A lower bound worked in full for NClN⁺, (4e, 4o)

The model geometry is linear, with these bond lengths in Å: each N–Cl 1.46. H is the Coulomb Hamiltonian of 4 electrons in the 4 natural orbitals of a ¹Ag CASSCF/cc-pVTZ solution, with 13 inner orbitals (5 ag, 4 b₁u, 2 b₂u, 2 b₃u) kept full.

Orbitals (D2h labels; main atomic weights):
1 (b₂g), 2 (b₃g): nonbonding π; N 2p 95%
3 (b₂u), 4 (b₃u): π*(N–Cl); N 2p 75%, Cl 3p 24%

With E_pq = Σ_σ a†_pσ a_qσ, and leaving out the constant energy of the nuclei and inner orbitals, H = Σ h_pq E_pq + ½ Σ (pq|rs)(E_pq E_rs − δ_qr E_ps). The integrals below, rounded to whole millihartrees (mEh), define this finite model, whose lower bounds say nothing about the continuum. Those not related to them by permutation symmetry are zero.
h₁₁ = −1944, h₂₂ = −1944, h₃₃ = −1732, h₄₄ = −1732
(11|11) = 432, (22|22) = 432, (33|33) = 454, (44|44) = 454, (11|22) = 400, (11|33) = 406, (11|44) = 437, (22|33) = 437, (22|44) = 406, (33|44) = 420
(12|12) = 16, (13|13) = 13, (14|14) = 192, (23|23) = 192, (24|24) = 13, (34|34) = 17
(12|34) = 15, (13|24) = 13, (14|23) = 166

Enclose its lowest singlet energy E by a trial state and a certificate short enough to check.

Energy bounds are rounded outwards (lower ones down, upper ones up), and floors on eigenvalues are rounded down. Gaps come from the printed energies.

The determinant Φ with occupations |2200⟩ has E₀ = 2h₁₁ + 2h₂₂ + (11|11) + (22|22) + 4(11|22) − 2(12|12) = −5344. These orthogonal functions have its spin:
E₃₂E₄₁Φ, with squared norm 4 and coupling to Φ −2(13|24) + 4(14|23) = 638
E₃₂²Φ/2, with coupling to Φ (23|23) = 192, lies −2h₂₂ + 2h₃₃ − (22|22) + (33|33) − 4(11|22) + 4(11|33) + 2(12|12) − 2(13|13) = 476 above it
E₄₁²Φ/2, with coupling to Φ (14|14) = 192
E₃₁²E₄₂²Φ/4, with coupling to Φ 0
On Φ and these, H − E₀ has the lower triangle [0; 638, 3410; 192, 634, 476; 192, 634, 0, 476; 0, 638, 192, 192, 970]. The coefficients 1, −0.1, −0.24, −0.24, 0.14 give E ≤ −5344 − 186.7776/1.1748 ≤ −5502.98. Full CI, which is numerically exact, gives E ≤ −5507.561, so the correlation energy E₀ − E is 163.561 mEh.

On 4 electrons, H is a sum over pairs of K = (h + h′)/3 + v, where h and h′ act on the pair's two electrons and v is their repulsion. A singlet has on average 3 singlet and 3 triplet pairs. Each costs at least K's lowest eigenvalue for its spin (the D condition). The normalized pair 11 has 2×(−1944)/3 + 432 = −864.0, and 12 has (−1944 − 1944)/3 + 400 ± 16. Here are K's blocks, as rounded lower triangles, each with a floor on its eigenvalues that was proved by exact elimination.
Singlet 11, 22, 33, 44: [−864.0; 16.0, −864.0; 13.0, 192.0, −700.7; 192.0, 13.0, 17.0, −700.7] ≥ −995.4
Singlet 12, 34: [−880.0; 179.0, −717.7] ≥ −995.4
Singlet 13, 24: [−806.3; 181.0, −806.3] ≥ −987.4
Singlet 14, 23: [−596.3; 28.0, −596.3] ≥ −624.4
Triplet 12, 34: [−912.0; −153.0, −751.7] ≥ −1004.6
Triplet 13, 24: [−832.3; −151.0, −832.3] ≥ −983.4
Triplet 14, 23: [−980.3; 2.0, −980.3] ≥ −982.4
So E ≥ −3×995.4 − 3×1004.6 = −6000.0, a gap of 301% of the correlation energy.

Holes give the Q condition. The full shell has the Fock elements F₁₁ = −1944 + 432 + 2×400 − 16 + 2×406 − 13 + 2×437 − 192 = 753, F₂₂ = −1944 + 432 + 2×400 − 16 + 2×437 − 192 + 2×406 − 13 = 753, F₃₃ = −1732 + 454 + 2×406 − 13 + 2×437 − 192 + 2×420 − 17 = 1026 and F₄₄ = −1732 + 454 + 2×437 − 192 + 2×406 − 13 + 2×420 − 17 = 1026, and the energy tr(h + F) = −3794. Its 4 holes have −F for h and the same repulsion, and form 3 singlet and 3 triplet pairs.
Singlet 11, 22, 33, 44: [−70.0; 16.0, −70.0; 13.0, 192.0, −230.0; 192.0, 13.0, 17.0, −230.0] ≥ −362.8
Singlet 12, 34: [−86.0; 179.0, −247.0] ≥ −362.8
Singlet 13, 24: [−174.0; 181.0, −174.0] ≥ −355.0
Singlet 14, 23: [36.0; 28.0, 36.0] ≥ 8.0
Triplet 12, 34: [−118.0; −153.0, −281.0] ≥ −372.9
Triplet 13, 24: [−200.0; −151.0, −200.0] ≥ −351.0
Triplet 14, 23: [−348.0; 2.0, −348.0] ≥ −350.0
So E ≥ −3794 − 3×362.8 − 3×372.9 = −6001.1, a gap of 302%.

Subtracting squares first does better. Let γ_pq = ⟨E_pq⟩ and Γ_pq,rs = Σ_στ ⟨a†_pσ a†_qτ a_sτ a_rσ⟩ = Γ_qp,sr = Γ_rs,pq in a real state, so that ⟨H⟩ = Σ h_pq γ_pq + ½ Σ (pr|qs) Γ_pq,rs. ‖B‖² is ⟨B†B⟩ summed over any spin components, and σ_pq = a†_p σ a_q with Pauli's matrices.
s₁ = ‖E₁₄ + E₂₃ + 0.47E₃₂ + 0.47E₄₁‖² = 0.2209γ₁₁ + 0.2209γ₂₂ + γ₃₃ + γ₄₄ + 1.2209Γ₁₄,₄₁ + 1.2209Γ₂₃,₃₂ + 0.94Γ₁₁,₄₄ + 1.88Γ₁₂,₄₃ + 2.4418Γ₁₃,₄₂ + 0.94Γ₂₂,₃₃
s₂ = ‖E₁₃ + E₂₄‖² = γ₃₃ + γ₄₄ + Γ₁₃,₃₁ + Γ₂₄,₄₂ + 2Γ₁₄,₃₂
s₃ = ‖σ₁₄ + σ₂₃ − 0.36σ₃₂ − 0.36σ₄₁‖² = 0.3888γ₁₁ + 0.3888γ₂₂ + 3γ₃₃ + 3γ₄₄ − 2.2592Γ₁₄,₁₄ − 1.1296Γ₁₄,₄₁ − 2.2592Γ₂₃,₂₃ − 1.1296Γ₂₃,₃₂ + 2.16Γ₁₁,₄₄ + 2.88Γ₁₂,₃₄ + 1.44Γ₁₂,₄₃ − 4.5184Γ₁₃,₂₄ − 2.2592Γ₁₃,₄₂ + 2.16Γ₂₂,₃₃
s₄ = ‖E₂₃ − E₁₄ + 0.01E₃₂ − 0.01E₄₁‖² = 0.0001γ₁₁ + 0.0001γ₂₂ + γ₃₃ + γ₄₄ + 1.0001Γ₁₄,₄₁ + 1.0001Γ₂₃,₃₂ + 0.02Γ₁₁,₄₄ − 0.04Γ₁₂,₄₃ − 2.0002Γ₁₃,₄₂ + 0.02Γ₂₂,₃₃
s₅ = ‖E₂₂ − E₁₁ + 0.78E₃₃ − 0.78E₄₄‖² = γ₁₁ + γ₂₂ + 0.6084γ₃₃ + 0.6084γ₄₄ + Γ₁₁,₁₁ − 2Γ₁₂,₁₂ − 1.56Γ₁₃,₁₃ + 1.56Γ₁₄,₁₄ + Γ₂₂,₂₂ + 1.56Γ₂₃,₂₃ − 1.56Γ₂₄,₂₄ + 0.6084Γ₃₃,₃₃ − 1.2168Γ₃₄,₃₄ + 0.6084Γ₄₄,₄₄
s₆ = ‖E₁₂ + E₂₁ + 0.76E₃₄ + 0.76E₄₃‖² = γ₁₁ + γ₂₂ + 0.5776γ₃₃ + 0.5776γ₄₄ + 2Γ₁₂,₂₁ + 1.1552Γ₃₄,₄₃ + 2Γ₁₁,₂₂ + 3.04Γ₁₃,₂₄ + 3.04Γ₁₄,₂₃ + 1.1552Γ₃₃,₄₄
s₇ = ‖E₄₃ − E₃₄ + 0.68E₁₂ − 0.68E₂₁‖² = 0.4624γ₁₁ + 0.4624γ₂₂ + γ₃₃ + γ₄₄ + 0.9248Γ₁₂,₂₁ + 2Γ₃₄,₄₃ − 0.9248Γ₁₁,₂₂ + 2.72Γ₁₃,₂₄ − 2.72Γ₁₄,₂₃ − 2Γ₃₃,₄₄
s₈ = ‖E₁₃ − E₂₄‖² = γ₃₃ + γ₄₄ + Γ₁₃,₃₁ + Γ₂₄,₄₂ − 2Γ₁₄,₃₂

In ⟨H⟩ − 167.8s₁ − 27.1s₂ − 9s₃ − 30.9s₄ − 11s₅ − 11s₆ − 12s₇ − 1.1s₈, these coefficients change:
γ₁₁: −1944 − 0.2209×167.8 − 0.3888×9 − 0.0001×30.9 − 11 − 11 − 0.4624×12 ≈ −2012.12
γ₂₂: −1944 − 0.2209×167.8 − 0.3888×9 − 0.0001×30.9 − 11 − 11 − 0.4624×12 ≈ −2012.12
γ₃₃: −1732 − 167.8 − 27.1 − 3×9 − 30.9 − 0.6084×11 − 0.5776×11 − 12 − 1.1 ≈ −2010.95
γ₄₄: −1732 − 167.8 − 27.1 − 3×9 − 30.9 − 0.6084×11 − 0.5776×11 − 12 − 1.1 ≈ −2010.95
Γ₁₁,₁₁: 216 − 11 = 205
Γ₁₂,₁₂: 400 + 2×11 = 422
Γ₁₂,₂₁: 16 − 2×11 − 0.9248×12 ≈ −17.1
Γ₁₃,₁₃: 406 + 1.56×11 = 423.16
Γ₁₃,₃₁: 13 − 27.1 − 1.1 = −15.2
Γ₁₄,₁₄: 437 + 2.2592×9 − 1.56×11 ≈ 440.17
Γ₁₄,₄₁: 192 − 1.2209×167.8 + 1.1296×9 − 1.0001×30.9 ≈ −33.6
Γ₂₂,₂₂: 216 − 11 = 205
Γ₂₃,₂₃: 437 + 2.2592×9 − 1.56×11 ≈ 440.17
Γ₂₃,₃₂: 192 − 1.2209×167.8 + 1.1296×9 − 1.0001×30.9 ≈ −33.6
Γ₂₄,₂₄: 406 + 1.56×11 = 423.16
Γ₂₄,₄₂: 13 − 27.1 − 1.1 = −15.2
Γ₃₃,₃₃: 227 − 0.6084×11 ≈ 220.31
Γ₃₄,₃₄: 420 + 1.2168×11 ≈ 433.38
Γ₃₄,₄₃: 17 − 1.1552×11 − 2×12 ≈ −19.71
Γ₄₄,₄₄: 227 − 0.6084×11 ≈ 220.31
Γ₁₁,₂₂: 16 − 2×11 + 0.9248×12 ≈ 5.1
Γ₁₁,₄₄: 192 − 0.94×167.8 − 2.16×9 − 0.02×30.9 = 14.21
Γ₁₂,₃₄: 26 − 2.88×9 = 0.08
Γ₁₂,₄₃: 332 − 1.88×167.8 − 1.44×9 + 0.04×30.9 ≈ 4.81
Γ₁₃,₂₄: 30 + 4.5184×9 − 3.04×11 − 2.72×12 ≈ 4.59
Γ₁₃,₄₂: 332 − 2.4418×167.8 + 2.2592×9 + 2.0002×30.9 ≈ 4.4
Γ₁₄,₂₃: 30 − 3.04×11 + 2.72×12 = 29.2
Γ₁₄,₃₂: 26 − 2×27.1 + 2×1.1 = −26
Γ₂₂,₃₃: 192 − 0.94×167.8 − 2.16×9 − 0.02×30.9 = 14.21
Γ₃₃,₄₄: 17 − 1.1552×11 + 2×12 ≈ 28.29
Sharing each, unrounded, among its equal moments gives new integrals, and a new K.
Singlet 11, 22, 33, 44: [−931.41; 5.10, −931.41; 13.00, 14.21, −900.02; 14.21, 13.00, 28.29, −900.02] ≥ −937.57
Singlet 12, 34: [−936.51; 2.45, −926.95] ≥ −937.11
Singlet 13, 24: [−933.06; 4.50, −933.06] ≥ −937.56
Singlet 14, 23: [−934.45; 1.60, −934.45] ≥ −936.06
Triplet 12, 34: [−902.31; −2.37, −887.54] ≥ −902.69
Triplet 13, 24: [−902.66; 0.09, −902.66] ≥ −902.76
Triplet 14, 23: [−867.24; 27.60, −867.24] ≥ −894.85
So E ≥ −3×937.57 − 3×902.76 = −5520.99, a gap of 8.2%, and with the short trial state −5520.99 ≤ E ≤ −5502.98.

What each square buys, with the weights optimized afresh each time:
square | E ≥ with those up to it | E ≥ with all but it
s₁ | −5549.2 | −5991
s₂ | −5546.4 | −5527.9
s₃ | −5542.7 | −5531.1
s₄ | −5542.2 | −5528.0
s₅ | −5541.7 | −5542.2
s₆ | −5526.3 | −5541.7
s₇ | −5519.0 | −5526.3
s₈ | −5518.6 | −5519.0

A semidefinite program over all squares of aa, a†a† and a†a (DQG) certifies −5516.54 (a gap of 5.5%, in 0.04 s). Adding T1 and T2′, the sums of two squares of cubic operators whose three-electron terms cancel, gives −5510.51 (a gap of 1.8%, in 0.08 s).